Sharing out the kinetic energy in LiH₇⁹⁺ as a centred heptagon

Nucleus 1 (charge 3) is at (0,0,0); nuclei 2–8 (charge 1) are at height z = 0, 1 from the z axis, at azimuths 0°, 360/7°, …, 2160/7°. They are held fixed. An electron in ℝ³, at distances r₁, …, r₈ from them, has H = −½Δ − 3/r₁ − 1/r₂ − … − 1/r₈ in atomic units. How well do fragments of fewer than 8 nuclei bound its ground energy E from below?

Bounds are rounded outwards (lower ones down, upper ones up). Gaps, and the percentages of them closed, come from the printed bounds.

The point group D₇h makes the sites within {2–8} equivalent. The distances are
site | to 1 | to 2 | to 3 | to 4 | to 5 | to 6 | to 7 | to 8
1 | 0 | 1 | 1 | 1 | 1 | 1 | 1 | 1
2 | 1 | 0 | 0.868 | 1.56 | 1.95 | 1.95 | 1.56 | 0.868

If H is an average of Hamiltonians with charges on fewer sites, E is at least the average of their ground energies, since H's ground state is a trial state for each of these fragments. If each fragment's weight is shared among its images under D₇h, it's enough to match the total charges 3 on {1} and 7 on {2–8}. Single atoms do best with charge 10 each and the weights 3/10 and 7/10, which gives E ≥ −50. For more sites, a search with linear programs picks weights, and charges in steps of 0.5. Beyond pairs it skips some sets of sites, favouring the most spread out. Pairs are certified in spheroidal coordinates, larger fragments by Birman–Schwinger.

With nearest-neighbour pairs:
−½Δ − 5/r₁ − 5/r₂ (sites 1 apart) ≥ −18.12, weight 3/5
−½Δ − 5/r₂ − 5/r₃ (sites 0.868 apart) ≥ −19.21, weight 2/5
The charges add up: (3/5)(5) = 3 on {1}; (3/5)(5) + (2/5)(10) = 7 on {2–8}. So E ≥ −(3/5)(18.12) − (2/5)(19.21) ≥ −18.56.

With all pairs:
−½Δ − 5/r₁ − 5/r₂ (sites 1 apart) ≥ −18.12, weight 3/5
−½Δ − 5/r₂ − 5/r₅ (sites 1.95 apart) ≥ −15.09, weight 2/5
The charges add up: (3/5)(5) = 3 on {1}; (3/5)(5) + (2/5)(10) = 7 on {2–8}. So E ≥ −(3/5)(18.12) − (2/5)(15.09) ≥ −16.91.

With triples:
−½Δ − 3/r₁ − 3.5/r₂ − 3.5/r₅ (sites 1, 1, 1.95 apart) ≥ −12.11, weight 1
Its images average to H, so E ≥ −12.11.

With quadruples:
−½Δ − 3/r₁ − 2.5/r₂ − 2/r₄ − 2.5/r₆ (sites 1, 1, 1, 1.56, 1.95, 1.56 apart) ≥ −11.61, weight 1
Its images average to H, so E ≥ −11.61.

All 8 nuclei together, with 20 Sturmian shells each, give −11.497 ≤ E ≤ −11.484 in 1.6 s. Gaps are measured from −11.484.
fragments | site sets tried | lower | gap/(−E) | previous gap closed | added time
atoms | 2 | −50 | 335% | – | –
nearest-neighbour pairs | 2 | −18.56 | 62% | 82% | 0.1 s
all pairs | 4 | −16.91 | 47% | 23% | 0.1 s
triples | 6 | −12.11 | 5.5% | 88% | 4.4 s
quadruples | 6 | −11.61 | 1.1% | 80% | 13 s
About 15% of the last gap is slack in the fragments' own floors, judging by uncertified energies.

By weight, the chosen pairs are 1.38 apart, against 1.34 over all 28 pairs. Searching again without one pair and its equivalents takes −16.91 to −22.93 for {1,2} and −17.19 for {2,5}. The pair bound lets each fragment choose its own state, with these uncertified moments:
state | ⟨−½Δ⟩ | ⟨1/r⟩ at 1 | ⟨1/r⟩ at 2–8
{1,2}, charges 5, 5 | 11.0 | 2.91 | 2.91
{2,5}, charges 5, 5 | 12.4 | – | 2.75
all 8 | 4.7 | 3.04 | 1.01
On average they pay 11.6 of kinetic energy for 28.5 of attraction, where the real state pays 4.7 for 16.2.

The nuclei repel by at least 37.13, so the −18.56 from nearest-neighbour pairs, unlike the atoms' bound, puts this geometry above −4.5, the energy of Li²⁺ and 7 distant bare nuclei.